5 particles with the Coulomb repulsion 1/r in a periodic 2D cell

5 identical classical particles lie in a periodic cell of area 5, which is a 1 : 2 rectangle. They and their images interact by v(r) = 1/r, in a uniform neutralizing background. Enclose e₀, the least value of the energy per particle e.

Bounds, including those on the frustration, are rounded outwards (lower ones down, upper ones up). Gaps come from the printed bounds.

The edges are 1.581, 3.162, and the wave exp(2πik·x) with indices (n₁ n₂) has k² = q/10, where q = 4n₁² + n₂². Take Ewald's split v = s + w with s = erfc(√π r)/r, and let a hat denote the Fourier transform. Then e = b + ½ Σ s(r) + ½ Σ m ŵ(k). The first sum is over a particle's partners and images, averaged over particles, and the second over k ≠ 0, with m = |Σ exp(2πik·x)|²/25. The constant is b = [−ŝ(0) − w(0)]/2 = −2. Both sums are nonnegative, and a particle's own images give 4.67×10⁻⁵, so e₀ ≥ −2.0000.

A Bravais lattice fits if its reciprocal basis has integer indices with determinant ±5. The best found are:
basis | q | first three r (partners) | ½ Σ s | ½ Σ m ŵ | e, at most
(1 2) (1 −3) | 8, 13 | 0.894 (2), 1.14 (2), 1.304 (2) | 0.03253 | 0.03253 | −1.9349
(1 1) (1 −4) | 5, 20 | 0.707 (2), 1.414 (4), 1.581 (4) | 0.109 | 0.109 | −1.782
(1 0) (0 5) | 4, 25 | 0.632 (2), 1.265 (2), 1.581 (2) | 0.180 | 0.180 | −1.640
(0 1) (5 0) | 1, 100 | 0.316 (2), 0.632 (2), 0.949 (2) | 1.551 | 1.551 | 1.11
None of 304 numerical descents beats the first.

Following Delsarte and Yudin, move a function g(x) = Σ g_k cos(2πk·x)/5 from the first sum to the second. Both stay nonnegative if g lies below s summed over images and g_k ≥ −ŵ(k), and the bound rises by [g₀ − g(0)]/2. Linear programs find g, and Taylor bounds on boxes prove the inequality. Gaps are relative to the 0.0651 between b and the upper bound. Unused waves have g_k = 0, so their ½ Σ m ŵ is dropped, which is listed for the best trial on the same scale. The relaxed (dual) optimum can give an unused wave an impossible m ≤ −0.002, and the first with k² < 5.5 is named.
q up to | waves | lower bound | gap | dropped | violated | seconds
1 | 2 | −1.9922 | 88% | 50% | m(0 2) = −0.50 | 0.2
5 | 10 | −1.9757 | 63% | 50% | m(0 3) = −0.033 | 0.2
9 | 16 | −1.9570 | 34% | 7.1% | m(1 4) = −0.30 | 0.1
20 | 36 | −1.9476 | 20% | under 0.1% | m(1 5) = −0.27 | 0.1
32 | 50 | −1.9464 | 18% | under 0.1% | m(3 1) = −0.090 | 0.1
49 | 76 | −1.9462 | 17% | under 0.1% | m(3 4) = −0.017 | 0.1
So −1.9462 ≤ e₀ ≤ −1.9349.

Some waves of the best certificate, with m averaged over those related by symmetry (uncertified; 0 means zero within the solvers' tolerance):
indices | number | q | k | ŵ | ŵ + g_k | m, relaxed | m, trial
(0 1) | 2 | 1 | 0.316 | 1.35 | 1.33 | 0 | 0
(0 2) | 2 | 4 | 0.632 | 0.178 | 0.141 | 0 | 0
(1 0) | 2 | 4 | 0.632 | 0.178 | 0.127 | 0 | 0
(1 1) | 4 | 5 | 0.707 | 0.108 | 0.0608 | 0 | 0
(1 2) | 4 | 8 | 0.894 | 0.0279 | 0 | 0.37 | 0.50
(0 3) | 2 | 9 | 0.949 | 0.0183 | 0 | 0.046 | 0
(1 3) | 4 | 13 | 1.140 | 0.00374 | 0 | 0.69 | 0.50
(0 4) | 2 | 16 | 1.265 | 0.00120 | 0 | 0.11 | 0
(2 0) | 2 | 16 | 1.265 | 0.00120 | 0 | 0.82 | 0
(2 1) | 4 | 17 | 1.304 | 0.000830 | 0 | 0.12 | 0.50
Over all waves, and from unrounded values, the trial's ½ Σ (ŵ + g_k) m is under 1% of the gap, and its pairs' s − g is the rest.

The infinite triangular crystal has e = −1.9605. This cell provably frustrates it, by between 0.014 and 0.026 per particle.